A two-dimensional exciton with Rashba coupling in both bands

In effective atomic units, H = ½p² + ½(σ_xp_y − σ_yp_x) − 0.4(τ_xp_y − τ_yp_x) − 1/r describes the relative motion at zero total momentum, with Pauli matrices σ and τ for the two carriers and no exchange. Enclose E, the lowest level with J_z = L_z + (σ_z + τ_z)/2 = 0 and odd parity under x → −x combined with σ_xτ_x, in the 2D continuum.

Bounds are rounded outwards (lower ones down, upper ones up), and each ε up to which W ≥ 0 is proved is rounded down. Gaps and percentages come from the printed numbers.

The mirror parity makes the two helicities opposite, so the couplings subtract. Without the attraction, H₀ has in this sector the lowest band ½p² − √((0.9p_y)² + (0.9p_x)²). Its minimum is at |p| = 0.9, where the energy is E₀ = −0.9²/2 = −0.405. Below, a label (m, spin) stands for its normalized projection on the mirror sector, so that m = 0 with ↑↓ has the spinor (|↑↓⟩ − |↓↑⟩)/√2.

Absorbing the coupling into a matrix gauge field costs at most (0.81 + 0.81)/2, so the diamagnetic inequality gives E ≥ −2 − 0.81 = −2.81. Giving 0.34p² to the attraction puts its lowest level in this sector, n = 1/2, at −2/0.68. Then the band of H₀ − 0.34p² starts at −0.9²/0.64 = −81/64. Together, E ≥ −4.207. From above, the trial function e^(−λr) with n, m, spin = 1/2, 0, ↑↓ has ⟨H⟩ = 0.5λ² − 2λ, and λ = 2 gives E ≤ −2.

To prove E ≥ ε, show that H − ε has no negative eigenvalue. For a share t of the kinetic energy, write H − ε = [t(p² + λ²)/2 − 1/r] + W. The bracket is diagonal in the Sturmians, which are Coulomb functions with the common exponent λ and ⟨1/r⟩ = 1. Its entries are tλn − 1, with n = radial nodes + |m| + ½, so only the first few are negative. If W ≥ 0, then W ≥ WP(PWP)⁻¹PW for any projector P (Aronszajn), and with P on a few Sturmians that leaves a finite matrix. For one function φ, with w = ⟨s, Wφ⟩ on each Sturmian s, the determinant changes sign, so that one negative eigenvalue is lifted, if ⟨φ, Wφ⟩ + Σw²/(tλn − 1) < 0. Sturmians left out of a table have w = 0.

Take t = 0.59, λ = 2.5 and ε = −2.85. Then the band of H₀ − 0.295p² starts at −0.9²/0.82 = −81/82. That is at least ε + tλ²/2 = −1.00625, so W ≥ 0. For the single Sturmian φ with n, m, spin = 1/2, 0, ↑↓,
  Wφ = [0.5125/r − 0.275 + ½(σ_xp_y − σ_yp_x) − 0.4(τ_xp_y − τ_yp_x)]φ.
The table has each operator's element between s and φ at λ = 1. By scaling, w is their sum with the weights −0.275/2.5 = −0.11, 0.5 and −0.4, plus 0.5125 for s = φ.
s (n, m, spin) | overlap | σ_xp_y − σ_yp_x | τ_xp_y − τ_yp_x | w | tλn − 1 | w²/(tλn − 1)
1/2, 0, ↑↓ | 1/2 | 0 | 0 | 0.4575 | −0.2625 | −0.7974
3/2, 0, ↑↓ | −1/2 | 0 | 0 | 0.05500 | 1.2125 | 0.0025
3/2, 1, ↓↓ | 0 | √2/2 | −√2/2 | 0.6364 | 1.2125 | 0.3340
The last column and ⟨φ, Wφ⟩ = 0.4575 add up to −0.0034 < 0. That lifts the bracket's only negative entry, so E ≥ −2.85.

A mixture φ = Σ c·s does better, at t = 0.73, λ = 1.8 and ε = −2.74. Then the band of H₀ − 0.365p² starts at −0.9²/0.54 = −1.5. That covers ε + tλ²/2 = −1.5574. With ⟨X⟩ for ⟨s, Xφ⟩ at λ = 1.8,
  w = ⟨s, Wφ⟩ = 0.486·n·c + 1.12⟨1⟩ + 0.5⟨σ_xp_y − σ_yp_x⟩ − 0.4⟨τ_xp_y − τ_yp_x⟩.
s (n, m, spin) | c | ⟨1⟩ | ⟨σ_xp_y − σ_yp_x⟩ | ⟨τ_xp_y − τ_yp_x⟩ | w | tλn − 1 | w²/(tλn − 1)
1/2, 0, ↑↓ | 20 | 4.722 | −3.536 | 3.536 | 6.966 | −0.343 | −141.5
3/2, 0, ↑↓ | 3 | −3.056 | −1.225 | 1.225 | −2.338 | 0.971 | 5.629
3/2, 1, ↓↓ | −5 | −3.6855 | 14.142 | −14.142 | 4.955 | 0.971 | 25.29
5/2, 0, ↑↓ | 0 | −1.667 | 3.536 | −3.536 | 1.315 | 2.285 | 0.76
5/2, 1, ↓↓ | −1 | 1.017 | 3.674 | −3.674 | 3.231 | 2.285 | 4.569
7/2, 0, ↑↓ | 0 | 0 | 1.225 | −1.225 | 1.103 | 3.599 | 0.34
7/2, 1, ↓↓ | 0 | 0.7857 | 0 | 0 | 0.8800 | 3.599 | 0.22
Here Σ cw = 104.3 and the last column sums to −104.7. Their total is negative, so E ≥ −2.74.

Now P takes all Sturmians with n ≤ N. The upper bound is Rayleigh–Ritz's in the same shells, with its own λ, and both are checked in interval arithmetic.
N | functions | λ | t | lower | upper | gap/binding | seconds, given λ
1/2 | 1 | 2.4 | 0.617 | −2.84 | −2.00 | 0.36 | 0.008
3/2 | 3 | 2.3 | 0.62 | −2.7355 | −2.703 | 0.014 | 0.007
5/2 | 5 | 2.3 | 0.623 | −2.72801 | −2.7258 | 9.5e-4 | 0.009
9/2 | 9 | 2.3 | 0.623 | −2.72763418 | −2.7276291 | 2.2e-6 | 0.009
13/2 | 13 | 2.3 | 0.62 | −2.727633296 | −2.727633284 | 5.2e-9 | 0.007
The binding energy obeys 2.322633284 ≤ E₀ − E ≤ 2.322633296, and relative gaps use its lower end. The earlier lower bounds fall short of the best upper one by 3.5% (diamagnetic inequality), 64% (shared kinetic energy), 5.3% (one-function projection) and 0.53% (mixture).

Perturbation theory from −2 adds −0.81 (|m| = 1) at second order. Its total, −2.8100, is below the best lower bound by 3.5% of the binding energy.

At N = 5/2 and λ = 2.3, a small t leaves more Sturmians with tλn < 1, and a large t makes W ≥ 0 fail sooner:
t | 1/(tλ) | W ≥ 0 is proved up to ε = | lower
0.06 | 7.25 | −0.590 | none found
0.2 | 2.17 | −1.036 | −2.744
0.3 | 1.45 | −1.373 | −2.7333
0.623 | 0.698 | −2.723 | −2.72801
0.81 | 0.537 | −4.275 | −4.28

The best Ritz function's moments (uncertified), with the first trial's in brackets, are ⟨1/r⟩ ≈ 4.11 (4.00), ⟨r⟩ ≈ 0.479 (0.500), ⟨σ_xp_y − σ_yp_x⟩ ≈ −1.49 (0), ⟨τ_xp_y − τ_yp_x⟩ ≈ 1.49 (0) and ⟨σ·τ⟩ ≈ −2.31 (−3.00). The weights of abs(m) = 0 and 1 are 0.8280 and 0.1720.

Other levels, bounded the same way:
sector | level | lower | upper | level − E ≥ | ≤
J_z = 0, even mirror parity | 1 | −2.0100 | −2.0099 | 0.7176 | 0.7178
J_z = 1 | 1 | −2.4324 | −2.4323 | 0.2952 | 0.2954
J_z = 2 | 1 | −0.8487 | −0.8486 | 1.8789 | 1.8791

The sector's lowest level of H + g(σ_xp_y − σ_yp_x) is concave in g, and its slope is the mean ⟨σ_xp_y − σ_yp_x⟩. So the chords between lower bounds at ±g and E ≤ −2.727633284 enclose that mean.
g | lower at g | lower at −g | mean ≥ | ≤
0.1 | −2.882854403 | −2.584971778 | −1.56 | −1.42
0.01 | −2.742600593 | −2.712791498 | −1.497 | −1.484
0.002 | −2.730616736 | −2.724654876 | −1.4918 | −1.4892